Zero-point isotope shift between ⁶⁴Zn¹²⁷I and ⁶⁶Zn¹²⁷I

The ²Σ⁺ state of ⁶⁴Zn¹²⁷I, not rotating and with electron spin ignored, is modelled in cm⁻¹ on the whole line by

H = −0.777198 d²/dx² + V, V = 15690y² + 500y³ − 800y⁵, y = 1 − e⁻ˣ < 1.

Here x = 1.4(r − 2.519) for a bond length r in Å, and the reduced mass 42.5129 u gives the kinetic coefficient K = 0.777198. V was fitted to CCSD(T)/def2-TZVPP energies from 2.33 to 2.89 Å (rms error 0.5 cm⁻¹ about its unrounded minimum) and made to keep a single well outside that range; the rounded numbers define H.

For ⁶⁶Zn¹²⁷I (reduced mass 43.3869 u) V is the same and K = 0.761542. With E(K) the lowest eigenvalue, bound Δ = E(0.777198) − E(0.761542), and the rms spread of r in ⁶⁴Zn¹²⁷I. All claims are about this model, not about experiment.

Bounds, including derived ones and any figure marked "at least", are rounded outwards (lower ones down, upper ones up). Percentages of Δ come from the printed bounds, and ⟨V⟩ is the printed upper bound less the kinetic energy.

Sturm's theorem gives V ≥ 15390y², a Morse curve, so at each K used below

E(K) ≥ √(15390K) − K/4.

This is 109.17 for ⁶⁴Zn¹²⁷I and 108.06 for ⁶⁶Zn¹²⁷I. The state exp(−px − be⁻ˣ) has kinetic energy Kp/2. For ⁶⁴Zn¹²⁷I, p = 141.52 and b = 142 give 54.994530 and ⟨V⟩ ≈ 55.244661, so E ≤ 110.239191, with energy variance 0.06459. For ⁶⁶Zn¹²⁷I, p = 143.02 and b = 143.5 give 54.457868 and ⟨V⟩ ≈ 54.667207, so E ≤ 109.125075, with energy variance 0.05848. From V ≥ 15300y², the next levels are at least 325.3 and 322.1. Temple's inequality subtracts 0.06459/215.06 and 0.05848/212.97, leaving the lower bounds 110.238890 and 109.124800.

Subtracting gives 0.0 ≤ Δ ≤ 2.2 with the Morse bound. But H is linear in K, so E(K) is concave, and the slope Δ/0.015656 lies between those of chords reaching a distance h further out on either side, to fictitious masses. Errors in E are then multiplied by 0.015656/h, while curvature costs more as h grows. With h = 0.4, the Morse formula gives E(1.177198) ≥ 134.3 and E(0.361542) ≥ 74.5, so

(134.3 − 110.239191)/0.4 ≤ Δ/0.015656 ≤ (109.125075 − 74.5)/0.4, or 0.94 ≤ Δ ≤ 1.36.

The table repeats this with three grades of bound on E, each also calculated at the fictitious masses. The last multiplies the trial state by a sextic in y (6 ms per mass), which gives [110.2390773, 110.2390774] and [109.1249781, 109.1249782] for the two real ones.

Δ from | Morse | Temple | Temple, 7 functions
subtraction | [0.0, 2.2] | [1.11381, 1.11440] | [1.1140991, 1.1140993]
h = 0.4 | [0.94, 1.36] | [0.99, 1.33] | [0.99, 1.33]
h = 0.1 | [0.89, 1.32] | [1.074, 1.160] | [1.074, 1.160]
h = 0.03 | [0.5, 1.7] | [1.097, 1.132] | [1.097, 1.132]
h = 0.008 | [−1.0, 3.2] | [1.104, 1.124] | [1.105, 1.123]
h = 0.002 | [−8, 10] | [1.104, 1.123] | [1.107, 1.121]

With the Morse bound, chords at h = 0.4 narrow the width from 197% of Δ to 38%. With Temple's, subtraction (0.053% of Δ) beats the best chords (1.7%, at h = 0.002). With 7 functions, subtraction (1.8×10⁻⁵% of Δ) beats the best chords (1.3%, at h = 0.002). The table's best ends give 1.1140991 ≤ Δ ≤ 1.1140993 cm⁻¹. The harmonic rule √15690·(√0.777198 − √0.761542) = 1.117893 is too high by at least 0.0037; less the Morse term 0.015656/4 it is 1.113979, too low by at least 0.00011.

The slope dE/dK is ⟨−d²/dx²⟩. Chords to K = 0.777198 ± 0.0008, with 11 functions, put it between 70.781 and 70.819, so Heisenberg's inequality gives Var x ≥ 1/(4·70.819). In the other direction, the sum rule Σₙ(Eₙ − E₀)|x₀ₙ|² = 0.777198 gives Var x ≤ 0.777198/(E₁ − E₀). From V ≥ 15390y², E₂ ≥ 541, and Lehmann's method with 10 functions proves E₁ − E₀ ≥ 219.37. Dividing by the scale 1.4 Å⁻¹, the rms spread of r in ⁶⁴Zn¹²⁷I lies in [4.2439, 4.2516] pm. A grid solution has 4.2480 pm, with 0.33% of the sum rule beyond n = 1 (both uncertified). The harmonic value 4.23725 pm is too low by at least 0.0066 pm.

Gaps and ratios use the printed bounds unless stated. Intermediate decimals and uncertified values are each rounded from full precision.